Weighted cluster bounds for the attractive Hubbard model on the dimerized chain at n = 1/2

Spin-½ electrons move on an infinite one-dimensional lattice with sites A and B in each cell. Each cell's bonds, with the far end's cell offset in brackets, are of two types:
  α (strong): A–B, with t = 1
  β (weak): B–A(1), with t = 0.5
Each site has two bonds.

  H = −Σ_bonds t T_ij + Σ_sites U d_i,

with T_ij = Σ_σ (c†_iσ c_jσ + h.c.), n_i = n_i↑ + n_i↓ and d_i = n_i↑ n_i↓. Here U = −1. There are n = 1/2 electrons per site, or 1 per cell, and e is the ground-state energy per site. How well do clusters of 2 to 8 sites, and stars, bound e from below?

Bounds are rounded outwards (lower ones down, upper ones up), and levels are rounded down unless marked “about”. Unless stated otherwise, gaps and percentages come from the printed numbers.

Single bonds. Sharing each site's terms equally among its bonds writes H − μ Σ n_i, with μ = −2, as a sum of two-site operators h.
  α, 1 per cell: h = −T_12 − 0.5(d_1 + d_2) + (n_1 + n_2). Its covalent and even ionic singlets form [[2, −2], [−2, 1.5]]. With N = 0 to 4 electrons the lowest levels are 0, 0, 1.75 − 0.25√65 ≥ −0.2656, 1.5 and 3.
  β, 1 per cell: h = −0.5 T_12 − 0.5(d_1 + d_2) + (n_1 + n_2). Its covalent and even ionic singlets form [[2, −1], [−1, 1.5]]. The levels are 0, 0.5, 1.75 − 0.25√17 ≥ 0.7192, 2 and 3.
A cell has ⟨Σ n_i⟩ = 1, so e ≥ [−0.2656 + 0 − 2]/2 = −1.1328.

Stars. Give each site its own terms, with μ = −1, and half of each of its bonds. Its neighbours then enter through a single orbital 2, with hopping ½√(Σt²).
  Σt² = 1² + 0.5², so h = −√0.3125 T_12 − d_1 + n_1, with lowest levels 0, −0.25, −0.5469, 1 − 0.25√5 ≥ 0.4409 and 1 for N = 0 to 4.
So e ≥ [2 × (−0.5469) − 1]/2 = −1.0469.

Upper bounds come from trial states. Uncorrelated sites, filled at random so as to minimize just the on-site terms, have energy −0.25. A BCS state (on-site pair amplitudes up to 0.14) gives e ≤ −0.7503. Matrix-product states of bond dimension 16, 40 and 100 give e ≤ −0.7636, −0.7648 and −0.7650. A gap is the distance from a lower bound to −0.7650, relative to the energy −0.25 + 0.7650 = 0.5150 gained over the uncorrelated sites.

Anderson's clusters. Averaging a ground state over the lattice's symmetries keeps its energy and gives equivalent terms equal means. All sites are equivalent. So if a cluster operator h has the same total coefficient, for each type of term, as one cell of H − μ Σ n_i, then 2e − μ = ⟨h⟩, which is at least the lowest level λ of h over all sectors of particle number and Sᶻ. Each bound has its own best μ, and a cluster's means refer to a mixture of the lowest states of h with the right density. The table gives the lower bound on e when each total is shared equally, and when the shares are optimized. Sites are named by position, so B1 is site B of cell 1.
row | sites | bonds | largest sector | equal weights | optimized | gap | seconds
(a) | A0 B0 A1 | 1α 1β | 9 | −0.9559 | −0.8466 | 16% | <0.1
(b) | A0 B0 A1 B1 | 2α 1β | 36 | −0.8992 | −0.8287 | 12% | <0.1
(c) | A0 B0 A1 B1 A2 | 2α 2β | 100 | −0.8692 | −0.7945 | 5.7% | 0.1
(d) | A0 B0 A1 B1 A2 B2 | 3α 2β | 400 | −0.8109 | −0.7836 | 3.6% | 0.2
(e) | A0 B0 A1 B1 A2 B2 A3 | 3α 3β | 1225 | −0.8389 | −0.7807 | 3.0% | 1
(f) | A0 B0 A1 B1 A2 B2 A3 B3 | 4α 3β | 4900 | −0.8061 | −0.7793 | 2.8% | 6
With equal weights (e) loses to some smaller cluster. Optimized, (c) with 5 sites beats every equal-weight row.

Number the sites as listed, from 1. Row (a) has bonds α 12, β 23. Its optimized weights, at μ = −1.69, round to
  h = −T_12 − 0.5 T_23 − 0.67 d_1 − 1.38 d_2 + 0.05 d_3 + 1.13 n_1 + 1.88 n_2 + 0.37 n_3.
With 0, 1, 2, … electrons the lowest levels are about 0.000, 0.08, −0.004, 0.51, 0.98, 3.17, 4.76. The proved minimum gives e ≥ [−0.0041 − 1.69]/2 ≥ −0.8471. A separate certificate, not shown, has less rounded coefficients, and its own minimum over all particle numbers gives −0.8466.

Row (c) has bonds α 12 34, β 23 45. Its optimized weights, at μ = −1.37, round to
  h = −0.34 T_12 − 0.66 T_34 − 0.33 T_23 − 0.17 T_45 − 0.04 d_1 − 0.54 d_2 − 0.86 d_3 − 0.61 d_4 + 0.05 d_5 + 0.22 n_1 + 0.64 n_2 + 1.02 n_3 + 0.82 n_4 + 0.04 n_5.
The levels are about 0.00, −0.06, −0.218, −0.219, −0.221, −0.06, 0.08, 0.74, 1.24, 2.54, 3.48. The proved minimum gives e ≥ [−0.2212 − 1.37]/2 = −0.7956. A separate certificate with less rounded coefficients gives −0.7945.

Row (d) has bonds α 12 34 56, β 23 45. Its optimized weights, at μ = −1.424, round to
  h = −0.404(T_12 + T_56)/2 − 0.596 T_34 − 0.5(T_23 + T_45)/2 + 0.025(d_1 + d_6)/2 − 0.649(d_2 + d_5)/2 − 1.376(d_3 + d_4)/2 + 0.27(n_1 + n_6)/2 + 0.852(n_2 + n_5)/2 + 1.726(n_3 + n_4)/2.
The levels are about 0.00, −0.03, −0.143, −0.135, −0.143, −0.03, 0.05, 0.44, 0.77, 1.25, 1.64, 2.84, 3.70. The proved minimum gives e ≥ [−0.1435 − 1.424]/2 ≥ −0.7838. A separate certificate with less rounded coefficients gives −0.7836.

Row (e) has bonds α 12 34 56, β 23 45 67. In its certificate, at μ = −1.44, h is the sum over rows of the coefficient times the average of the operators.
operators | equal share | mean at equal shares (uncertified) | optimized coefficient, rounded
T_ij on α bonds, total −1:
  T_12 | 1/3 | 1.00 | −0.18
  T_34 | 1/3 | 0.93 | −0.52
  T_56 | 1/3 | 1.33 | −0.3
T_ij on β bonds, total −0.5:
  T_23 | 1/3 | 0.98 | −0.21
  T_45 | 1/3 | 0.82 | −0.25
  T_67 | 1/3 | 0.43 | −0.04
d_i, total −2:
  d_1 | 1/7 | 0.08 | −0.05
  d_2 | 1/7 | 0.16 | −0.27
  d_3 | 1/7 | 0.11 | −0.53
  d_4 | 1/7 | 0.09 | −0.58
  d_5 | 1/7 | 0.18 | −0.42
  d_6 | 1/7 | 0.16 | −0.18
  d_7 | 1/7 | 0.004 | 0.03
n_i, total 2.88:
  n_1 | 1/7 | 0.41 | 0.15
  n_2 | 1/7 | 0.64 | 0.36
  n_3 | 1/7 | 0.53 | 0.72
  n_4 | 1/7 | 0.48 | 0.77
  n_5 | 1/7 | 0.71 | 0.55
  n_6 | 1/7 | 0.65 | 0.32
  n_7 | 1/7 | 0.07 | 0.01
The levels are about 0.00, −0.02, −0.122, −0.123, −0.122, −0.098, −0.06, 0.08, 0.16, 0.54, 0.83, 1.44, 1.90, 2.96, 3.76. The proved minimum gives e ≥ [−0.1228 − 1.44]/2 = −0.7814. A separate certificate with less rounded coefficients gives −0.7807. Equal weights let ⟨n_5⟩ exceed ⟨n_7⟩ by 0.64, and the optimum brings both to about 0.50.

Reweighting (e) gains 0.0582, or 79% of its gap at equal weights. By the unrounded bounds of separate runs, reweighting only n_i gives 72% of that gain, only d_i gives 42% and only T_ij gives 29%. Reweighting all but n_i gives 50%, all but d_i gives 77% and all but T_ij gives 81%.

The gap 0.0157 of (e) splits among the terms of H by the difference of their uncertified means:
term | coefficient per site | mean in the bound | in the best trial state | part of the gap
T_ij on α bonds | −0.5 | 0.95040 | 0.94273 | 0.00384
T_ij on β bonds | −0.25 | 0.81957 | 0.76262 | 0.01424
d_i | −1 | 0.10059 | 0.10299 | −0.00240
These approximate parts add up to 0.01568.

Result: −0.7793 ≤ e ≤ −0.7650, a gap of 2.8%. The lower bound comes from row (f), by a separate certificate that is not shown. The best mean-field energy found, −0.7503, is too high by 0.0147 to 0.0290.